Three lower bounds compared for a quadratic-plus-quartic potential on the line

(a) A particle on the line has H = −d²/dx² + V with V = 4x⁴ + x²/4 (ħ²/2m = 1). E₀ is its lowest energy. Bound E₀ by a solvable potential, by a factorization and by Temple's inequality.
(b) E₀ is its lowest energy among odd states. The rest is as in (a).

Bounds are rounded outwards (lower ones down, upper ones up), and energy variances are rounded up. Gaps, percentages and ratios of misses come from the rounded numbers as printed.

(a) The ground state has no node, so work among even states. By symmetry all formulas are written for x > 0.

The harmonic potential V₀ = 9x²/4 has levels eₙ = (3/2)(4n + 1). Since
  V − V₀ + 1/4 = 4x⁴ − 2x² + 1/4 = 4(x² − 1/4)² ≥ 0
min–max gives E₀ ≥ 3/2 − 1/4 = 5/4.

For real W(x), integrating ‖ψ′ + Wψ‖² by parts gives H = A†A + U, with A = d/dx + W and U = V + W′ − W² (W(0) = 0 leaves no boundary term). As A†A ≥ 0, E₀ ≥ inf U, and a number lies under U if the difference can be written with no negative term. With W = bx² + ax, U = (4 − b²)x⁴ − 2abx³ + (1/4 − a²)x² + 2bx + a, and inf U is largest near a = 1.56 and b = 0.686. For W = 7x²/12 + 19x/12,
  W′ = 7x/6 + 19/12 and W² = 49x⁴/144 + 133x³/72 + 361x²/144
  U = 527x⁴/144 − 133x³/72 − 325x²/144 + 7x/6 + 19/12
  U − 3/2 = (x − 2/3)²(527x²/144 + 655x/216 + 23/144) + 31x/972 + 1/81 ≥ 0
so E₀ ≥ 3/2 = 1.5.

Let E₁ be the next level in this sector. The harmonic potential V₀ = 9x² has levels eₙ = 3(4n + 1). Since
  V − V₀ + 29/6 = 4x⁴ − 35x²/4 + 29/6 = 4(x² − 35/32)² + 37/768 ≥ 0
min–max gives E₁ ≥ 15 − 29/6 = 61/6. If E₁ ≥ ρ, then (H − E₀)(H − ρ) ≥ 0, so a state of mean energy η < ρ and variance σ² gives Temple's bounds η − σ²/(ρ − η) ≤ E₀ ≤ η.

For ψ = (1 + x²)φ with φ = e^(−7x²/4), (H − 2)ψ = (4x⁶ − 8x⁴ + 7x²/2 − 1/2)φ. Averaging over the normalized φ², ⟨xⁿ⁺²⟩/⟨xⁿ⟩ = (n + 1)/7, so ⟨x²⟩ = 1/7, ⟨x⁴⟩ = 3/49, ⟨x⁶⟩ = 15/343, ⟨x⁸⟩ = 15/343, ⟨x¹⁰⟩ = 135/2401 and ⟨x¹²⟩ = 1485/16807. Then
  ‖ψ‖² = ⟨x⁴ + 2x² + 1⟩ = 3/49 + 2/7 + 1 = 66/49
  (ψ, (H − 2)ψ) = ⟨4x⁸ − 4x⁶ − 9x⁴/2 + 3x² − 1/2⟩ = 60/343 − 60/343 − 27/98 + 3/7 − 1/2 = −17/49
  ‖(H − 2)ψ‖² = ⟨16x¹² − 64x¹⁰ + 92x⁸ − 60x⁶ + 81x⁴/4 − 7x²/2 + 1/4⟩ = 23760/16807 − 8640/2401 + 1380/343 − 900/343 + 243/196 − 1/2 + 1/4 = 6871/33614
so η = 2 + (−17/49)/(66/49) = 115/66 and σ² = (6871/33614)/(66/49) − (17/66)² < 0.0855. Thus E₀ ≥ 115/66 − 0.0855/(61/6 − 115/66) > 1.7322.

So 1.7322 ≤ E₀ ≤ 1.7425, a gap of 0.59% of the zero-point energy. Numerically (uncertified) E₀ ≈ 1.73970. On the same scale the lower bounds 1.2500, 1.5000 and 1.7322 miss it by 28%, 14% and 0.43%, and the upper by 0.16%. Here Temple's inequality comes 0.2397/0.0075 ≈ 32 times closer than the factorization.

(b) Writing ψ = xf(|x|) makes f a radial function in 3 dimensions, with ∇²f = f″ + 2f′/x and weight x². Below, x stands for |x|.

The harmonic potential V₀ = 25x²/4 has levels eₙ = (5/2)(4n + 3). Since
  V − V₀ + 9/4 = 4x⁴ − 6x² + 9/4 = 4(x² − 3/4)² ≥ 0
min–max gives E₀ ≥ 15/2 − 9/4 = 21/4.

For real W(x), integrating ‖f′ + Wf‖² by parts gives H = A†A + U, with A = d/dx + W and U = V + div W − W², where div W = W′ + 2W/x (it is enough to treat f that vanish near x = 0). With W = kx² + bx + a, U = (4 − k²)x⁴ − 2bkx³ + (−2ak − b² + 1/4)x² + (4k − 2ab)x + 3b − a² + 2a/x, and inf U is largest near a = 0.202, b = 1.19 and k = 1.36. For W = 27x²/20 + 6x/5 + 1/5,
  div W = 27x/5 + 18/5 + 2/(5x) and W² = 729x⁴/400 + 81x³/25 + 99x²/50 + 12x/25 + 1/25
  U = 871x⁴/400 − 81x³/25 − 173x²/100 + 123x/25 + 89/25 + 2/(5x)
  x(U − 243/40) = 871x⁵/400 − 81x⁴/25 − 173x³/100 + 123x²/25 − 503x/200 + 2/5 = (x − 1)²[(x − 1/3)²(871x/400 + 47/30) + (x − 7/16)² + 221/34560] + (5/64)(x − 3/5)² ≥ 0
so E₀ ≥ 243/40 = 6.075.

The harmonic potential V₀ = 9x² has levels eₙ = 3(4n + 3). Since
  V − V₀ + 29/6 = 4x⁴ − 35x²/4 + 29/6 = 4(x² − 35/32)² + 37/768 ≥ 0
min–max gives E₁ ≥ 21 − 29/6 = 97/6.

For f = φ = e^(−3x²/2), (H − 9)f = (4x⁴ − 35x²/4)φ. Averaging over the normalized φ², ⟨xⁿ⁺²⟩/⟨xⁿ⟩ = (n + 3)/6, so ⟨x²⟩ = 1/2, ⟨x⁴⟩ = 5/12, ⟨x⁶⟩ = 35/72 and ⟨x⁸⟩ = 35/48. Then
  (f, (H − 9)f) = ⟨4x⁴ − 35x²/4⟩ = 5/3 − 35/8 = −65/24
  ‖(H − 9)f‖² = ⟨16x⁸ − 70x⁶ + 1225x⁴/16⟩ = 35/3 − 1225/36 + 6125/192 = 5495/576
so η = 9 − 65/24 = 151/24 and σ² = 5495/576 − (65/24)² = 635/288. Thus E₀ ≥ 151/24 − (635/288)/(97/6 − 151/24) = 34517/5688 > 6.068.

So 6.075 ≤ E₀ ≤ 6.292, a gap of 3.5% of the height above the bottom of the well. Numerically (uncertified) E₀ ≈ 6.1727. On the same scale the lower bounds 5.250, 6.075 and 6.068 miss it by 15%, 1.6% and 1.7%, and the upper by 1.9%.